Blume–Emery–Griffiths model on the honeycomb lattice, with J₁, J₂, K₁, h and D

The infinite honeycomb lattice consists of the integer points (x, y) with x − y not divisible by 3, with metric R² = x² + xy + y². Each site has a spin S = 0 or ±1, and H = Σ J SᵢSⱼ + Σ K Sᵢ²Sⱼ² + Σ D Sᵢ² − Σ h Sᵢ, counting each pair once, with couplings labelled by symmetry class.

class | R² | example | pairs per site
1 | 1 | (1,0) to (0,1) | 3/2
2 | 3 | (2,0) to (0,1) | 3

Bound the ground-state energy per site, E₀, for (J₁, J₂, K₁, h, D) = (5, 2, −2, 1, −1), (4, 1, 1, 3, 2), (10, 3, 6, 51, 2) and (3, 1, 3, 11, 6).

With spatial averages M = ⟨S⟩, Q = ⟨S²⟩, C = ⟨SᵢSⱼ⟩ and X = ⟨Sᵢ²Sⱼ²⟩, the energy per site is E = (3/2)J₁C₁ + 3J₂C₂ + (3/2)K₁X₁ − hM + DQ. An inequality that holds in every state of a small cluster can be averaged over all the cluster's symmetry images. That makes it a linear constraint on these moments in any configuration, periodic or not. Below, a, b, c, … are the values on a cluster's sites, in order, and brackets give the classes of their pairs. Each step adds a constraint that the last optimum violates, and minimizes E again. The steps were picked from a wider search, with the final certificate known.

For (5, 2, −2, 1, −1), E = −M − Q + (15/2)C₁ + 6C₂ − 3X₁. Term by term, E ≥ −37/2 at the moments (M, Q, C₁, C₂, X₁) = (1, 1, −1, −1, 1).
On the pair a (2,0), b (0,1) [in class 2], the integer N = a+b has ⟨N⟩ = 2M and ⟨N²⟩ = 2Q + 2C₂, so N(N−1) ≥ 0 gives L₁ = −M + Q + C₂ ≥ 0. It was −1 at the last optimum; now linear programming gives E ≥ −35/2 at (0, 1, −1, −1, 1).
On the triangle a (1,0), b (2,0), c (0,1) [ab, ac in class 1; bc in 2], (a+b+c)(a+b+c+1) ≥ 0 gives L₂ = 3M + 3Q + 4C₁ + 2C₂ ≥ 0. It was −3; now E ≥ −29/2 at (3/5, 1, −1, −2/5, 1).
On the sites of L₁, −a − b + ab ≥ −1 in all 3² states, so L₃ = 1 − 2M + C₂ ≥ 0. It was −3/5; now E ≥ −179/14 at (3/7, 1, −1, −1/7, 1).
On the sites of L₂, (a+b+c)(a+b+c−1) ≥ 0 gives L₄ = −3M + 3Q + 4C₁ + 2C₂ ≥ 0. It was −18/7; now E ≥ −95/8 at (0, 1, −1/4, −1, 1).
On (2,0), (0,1), (1,2) [all pairs in class 2], (a+b+c)(a+b+c+1) ≥ 0 gives L₅ = M + Q + 2C₂ ≥ 0. It was −1; now E ≥ −43/4 at (0, 1, −1/2, −1/2, 1).
On the sites of L₂, 2a² + b² + c² + 2ab + 2ac + 2bc − a²b² − a²c² ≥ 0 in all 3³ states, so L₆ = 2Q + 2C₁ + C₂ − X₁ ≥ 0. It was −1/2; now E ≥ −189/20 at (1/5, 1, −3/10, −3/5, 4/5).
On the sites of L₅, ab + ac + bc ≥ −1 in all 3³ states, so L₇ = 1 + 3C₂ ≥ 0. It was −4/5; now E ≥ −71/8 at (0, 1, −7/12, −1/3, 1/2).
On the centred triangle a (1,−1), b (1,0), c (2,0), d (0,1) [ab, bc, bd in 1; ac, ad, cd in 2], N = a+b+c+d has ⟨N⟩ = 4M and ⟨N²⟩ = 4Q + 6C₁ + 6C₂, so N(N−1) ≥ 0 gives L₈ = −2M + 2Q + 3C₁ + 3C₂ ≥ 0. It was −3/4; now E ≥ −17/2 at (0, 1, −1/3, −1/3, 1).
The certificate is E + 17/2 = 3L₆ + (1/2)L₇ + (1/2)L₈ + 8(1 − Q), in which no term is negative. From above, a search of periodic cells suggests S = −1 where x + y ≡ 0 mod 2; otherwise S = +1 (4-site cell). Per cell SᵢSⱼ sums to −2 over 6 and −4 over 12 pairs, which matches the optimum, so E₀ = −17/2.
Relative to the ordering energy (a uniformly random configuration’s energy minus this one’s), −2 + 17/2 = 13/2, the gap went 154%, 138%, 92%, 66%, 52%, 35%, 15%, 5.8%, 0, and dropping one constraint reopens it to 12% (L₆), 2.8% (L₇) or 5.8% (L₈). The simpler choice of S = −1 where x − y ≡ 1 mod 3; otherwise S = +1 (2-site cell) has moments (0, 1, −1, 1, 1), so the certificate's nonzero terms are L₇ = 4 and L₈ = 2, and it lies (1/2)·4 + (1/2)·2 = 3 above the lower bound.

For (4, 1, 1, 3, 2), E = −3M + 2Q + 6C₁ + 3C₂ + (3/2)X₁. With L₁ to L₈, E ≥ −5/2 at (0, 1, −1, 1/2, 0).
On (1,0), (0,1) [in class 1], ab + a²b² ≥ 0 in all 3² states, so L₉ = C₁ + X₁ ≥ 0. It was −1; now E ≥ −17/14 at (1/7, 1, −5/7, 1/7, 5/7).
On the sites of L₈, N = a+2b+c+d has ⟨N⟩ = 5M and ⟨N²⟩ = 7Q + 12C₁ + 6C₂, so N(N−1) ≥ 0 gives L₁₀ = −5M + 7Q + 12C₁ + 6C₂ ≥ 0. It was −10/7; now E ≥ −9/8 at (1/2, 1, −5/12, 1/12, 5/12).
On the sites of L₉, −a² − b² + a²b² ≥ −1 in all 3² states, so L₁₁ = 1 − 2Q + X₁ ≥ 0. It was −7/12; now E ≥ −27/38 at (6/19, 12/19, −5/19, 1/19, 5/19).
On a cluster of 10 sites, optimized weights (not listed), checked on all 3¹⁰ states, give L₁₂ = 24 − 86M + 26Q + 151C₁ + 72C₂ + 61X₁ ≥ 0. It was −126/19; now E ≥ −81/142 at (15/142, 93/142, −22/71, −4/71, 22/71).
On the sites of L₈, 3ab + 2ac + 2ad + 3bc + 3bd + 2cd + a²b² + b²c² + b²d² ≥ −2 in all 3⁴ states, so L₁₃ = 2 + 9C₁ + 6C₂ + 3X₁ ≥ 0. It was −14/71; now E ≥ −25/44 at (17/132, 83/132, −29/99, −4/99, 29/99).
The certificate is E + 25/44 = (3/44)L₈ + (7/88)L₉ + (2/11)L₁₀ + (1/44)L₁₂ + (1/88)L₁₃. Take S = −1 where 4x − y ≡ 1, 11 mod 18; S = +1 for 5, 7, 14, 16; otherwise S = 0 (12-site cell). Per cell SᵢSⱼ sums to −4 over 18 and 0 over 36 pairs, and the moments are (1/6, 1/2, −2/9, 0, 2/9), so −25/44 ≤ E₀ ≤ −1/2. The gap, (1/44)·(8/3) + (1/88)·(2/3) = 3/44, comes from L₁₂ = 8/3 and L₁₃ = 2/3. The search did not close it.
Relative to the ordering energy, 2 + 1/2 = 5/2, the gap went 80%, 29%, 25%, 8.4%, 2.8%, 2.7%, and dropping one constraint widens it to 3.8% (L₈), 3.3% (L₉), 8.8% (L₁₀), 8.4% (L₁₂) or 2.8% (L₁₃). The simpler choice of S = 0 where x − y ≡ 1 mod 9; S = −1 for 4, 8; otherwise S = +1 (6-site cell) has moments (1/6, 5/6, −4/9, 1/18, 2/3), so the certificate's nonzero terms are L₈ = 1/6, L₉ = 2/9, L₁₂ = 80/9 and L₁₃ = 1/3, and it lies (3/44)·(1/6) + (7/88)·(2/9) + (1/44)·(80/9) + (1/88)·(1/3) = 31/132 above the lower bound.

For (10, 3, 6, 51, 2), E = −51M + 2Q + 15C₁ + 9C₂ + 9X₁. With L₁ to L₁₃, E ≥ −42 at (1, 3/5, −1/5, 1, 1/5).
On (1,0), (a)(a−1) ≥ 0 gives L₁₄ = −M + Q ≥ 0. It was −2/5; now E ≥ −77/2 at (1, 1, −1/2, 1, 1).
On the sites of L₉, (a+b−1)(a+b−2) ≥ 0 gives L₁₅ = 1 − 3M + Q + C₁ ≥ 0. It was −3/2; now E ≥ −3086/127 at (65/127, 65/127, 3/127, 3/127, 3/127).
On the sites of L₈, N = a+b+c+d has ⟨N⟩ = 4M and ⟨N²⟩ = 4Q + 6C₁ + 6C₂, so (N−2)(N−3) ≥ 0 gives L₁₆ = 3 − 10M + 2Q + 3C₁ + 3C₂ ≥ 0. It was −121/127; now E ≥ −43/2 at (1/2, 1/2, 0, 1/3, 0).
On a (1,−1), b (−1,0), c (1,0), d (2,0), e (0,1) [ac, cd, ce in 1; ab, ad, ae, be, de in 2; bc in a further class 3, with R² = 4; bd in a further class 5, with R² = 9], N = a−b+2c+d+e has ⟨N⟩ = 4M and ⟨N²⟩ = 8Q + 12C₁ + 2C₂ − 4C₃ − 2C₅, so (N−2)(N−3) ≥ 0 gives 3 − 10M + 4Q + 6C₁ + C₂ − 2C₃ − C₅ ≥ 0. On the regular hexagon a (1,0), b (2,0), c (0,1), d (2,1), e (0,2), f (1,2) [ab, ac, bd, ce, df, ef in 1; ad, ae, bc, bf, cf, de in 2; af, be, cd in 3], N = a+b+c+d+e+f has ⟨N⟩ = 6M and ⟨N²⟩ = 6Q + 12C₁ + 12C₂ + 6C₃, so (N−3)(N−4) ≥ 0 gives 2 − 7M + Q + 2C₁ + 2C₂ + C₃ ≥ 0. On a (1,−1), b (1,0), c (2,0), d (2,1), e (3,1), f (0,2) [ab, bc, cd, de in 1; ac, bd, bf, ce, df in 2; cf in 3; ad, af, be, ef in a further class 4, with R² = 7; ae in a further class 6, with R² = 12], N = a+b+c+d+e−f has ⟨N⟩ = 4M and ⟨N²⟩ = 6Q + 8C₁ + 2C₂ − 2C₃ + 2C₆, so (N−2)(N−3) ≥ 0 gives 3 − 10M + 3Q + 4C₁ + C₂ − C₃ + C₆ ≥ 0. On a (−1,0), b (1,0), c (2,0), d (−1,1), e (0,1), f (1,2) [ad, bc, be, de in 1; ae, bd, ce, cf, ef in 2; ab, bf in 3; cd, df in 4; ac in 5; af in 6], N = a+b+c+d+e−f has ⟨N⟩ = 4M and ⟨N²⟩ = 6Q + 8C₁ + 2C₂ + 2C₅ − 2C₆, so (N−2)(N−3) ≥ 0 gives 3 − 10M + 3Q + 4C₁ + C₂ + C₅ − C₆ ≥ 0. Adding these four with weights 1, 3, 1 and 1 cancels C₃, C₅ and C₆ and leaves L₁₇ = 15 − 51M + 13Q + 20C₁ + 9C₂ ≥ 0. It was −1; now E ≥ −461/22 at (1/2, 1/2, 1/11, 8/33, 0).
On the sites of L₉, −ab + a²b² ≥ 0 in all 3² states, so L₁₈ = −C₁ + X₁ ≥ 0. It was −1/11; now E ≥ −167/8 at (5/8, 5/8, 1/4, 5/12, 1/4).
The certificate is E + 167/8 = (11/2)L₁₁ + (21/8)L₁₅ + (9/8)L₁₆ + (5/8)L₁₇ + (7/2)L₁₈. Take S = 0 where 2x − 5y ≡ 1, 2, 5, 13, 16, 17 mod 24; otherwise S = +1 (16-site cell). Per cell SᵢSⱼ sums to 6 over 24 and 20 over 48 pairs, which matches the optimum, so E₀ = −167/8.
Relative to the ordering energy, 16/3 + 167/8 = 629/24, the gap went 81%, 67%, 13%, 2.4%, 0.30%, 0, and dropping one constraint reopens it to 20% (L₁₁), 0.86% (L₁₆), 2.4% (L₁₇) or 0.30% (L₁₈). Dropping just L₁₅ costs nothing. As C₁ = 1/4 − (7/4)L₁₅ − (3/4)L₁₆ + (1/4)L₁₇, any configuration within ε of E₀ has 1/4 − (2/3)ε ≤ C₁ ≤ 1/4 + (2/5)ε.

For (3, 1, 3, 11, 6), E = −11M + 6Q + (9/2)C₁ + 3C₂ + (9/2)X₁. With L₁ to L₁₈, E ≥ −15/8 at (3/8, 3/8, 0, 0, 0).
On the sites of L₂, (a+b+c−1)(a+b+c−2) ≥ 0 gives L₁₉ = 2 − 9M + 3Q + 4C₁ + 2C₂ ≥ 0. It was −1/4; now E ≥ −5/3 at (1/3, 1/3, 0, 0, 0).
On the sites of L₈, N = a+b+c+d has ⟨N⟩ = 4M and ⟨N²⟩ = 4Q + 6C₁ + 6C₂, so (N−1)(N−2) ≥ 0 gives L₂₀ = 1 − 6M + 2Q + 3C₁ + 3C₂ ≥ 0. It was −1/3; now E ≥ −7/5 at (2/5, 2/5, 0, 1/5, 0).
On a (1,−1), b (−1,0), c (1,0), d (2,0), e (0,1) [ac, cd, ce in 1; ab, ad, ae, be, de in 2; bc in 3; bd in 5], N = a−b+2c+d+e has ⟨N⟩ = 4M and ⟨N²⟩ = 8Q + 12C₁ + 2C₂ − 4C₃ − 2C₅, so (N−1)(N−2) ≥ 0 gives 1 − 6M + 4Q + 6C₁ + C₂ − 2C₃ − C₅ ≥ 0. On the regular hexagon a (1,0), b (2,0), c (0,1), d (2,1), e (0,2), f (1,2) [ab, ac, bd, ce, df, ef in 1; ad, ae, bc, bf, cf, de in 2; af, be, cd in 3], N = a+b+c+d+e+f has ⟨N⟩ = 6M and ⟨N²⟩ = 6Q + 12C₁ + 12C₂ + 6C₃, so (N−2)(N−3) ≥ 0 gives 1 − 5M + Q + 2C₁ + 2C₂ + C₃ ≥ 0. On a (1,−1), b (1,0), c (2,0), d (2,1), e (3,1), f (0,2) [ab, bc, cd, de in 1; ac, bd, bf, ce, df in 2; cf in 3; ad, af, be, ef in 4; ae in 6], N = a+b+c+d+e−f has ⟨N⟩ = 4M and ⟨N²⟩ = 6Q + 8C₁ + 2C₂ − 2C₃ + 2C₆, so (N−1)(N−2) ≥ 0 gives 1 − 6M + 3Q + 4C₁ + C₂ − C₃ + C₆ ≥ 0. On a (−1,0), b (1,0), c (2,0), d (−1,1), e (0,1), f (1,2) [ad, bc, be, de in 1; ae, bd, ce, cf, ef in 2; ab, bf in 3; cd, df in 4; ac in 5; af in 6], N = a+b+c+d+e−f has ⟨N⟩ = 4M and ⟨N²⟩ = 6Q + 8C₁ + 2C₂ + 2C₅ − 2C₆, so (N−1)(N−2) ≥ 0 gives 1 − 6M + 3Q + 4C₁ + C₂ + C₅ − C₆ ≥ 0. Adding these four with weights 1, 3, 1 and 1 cancels C₃, C₅ and C₆ and leaves L₂₁ = 6 − 33M + 13Q + 20C₁ + 9C₂ ≥ 0. It was −1/5; now E ≥ −11/8 at (3/8, 3/8, 0, 1/6, 0).
The certificate is E + 11/8 = (1/8)L₉ + (25/8)L₁₄ + (5/8)L₂₀ + (1/8)L₂₁ + (35/8)X₁. Take S = +1 where 2x − 5y ≡ 1, 2, 5, 13, 16, 17 mod 24; otherwise S = 0 (16-site cell). Per cell SᵢSⱼ sums to 0 over 24 and 8 over 48 pairs, which matches the optimum, so E₀ = −11/8.
Relative to the ordering energy, 6 + 11/8 = 59/8, the gap went 6.8%, 4.0%, 0.34%, 0, and dropping one constraint reopens it to 0.10% (L₉), 8.5% (L₁₄), 1.7% (L₂₀) or 0.34% (L₂₁). For general couplings the multipliers are (12J₁ + 20J₂ − 11h + 11D)/8 on L₉, (12J₂ − 7h + 15D)/8 on L₁₄, (20J₂ − 3h + 3D)/8 on L₂₀, (h − 4J₂ − D)/8 on L₂₁ and (12K₁ + 11h − 12J₁ − 20J₂ − 11D)/8 on X₁. Varying J₂ alone, the proof holds for 19/20 ≤ J₂ ≤ 5/4. Above 5/4 the structure is beaten by S = +1 at (0,1), (2,1); otherwise S = 0, with periods (2,2), (−2,4) (8-site 2×2 cell), with moments (1/4, 1/4, 0, 0, 0).

The searches whose results were kept took 1 s.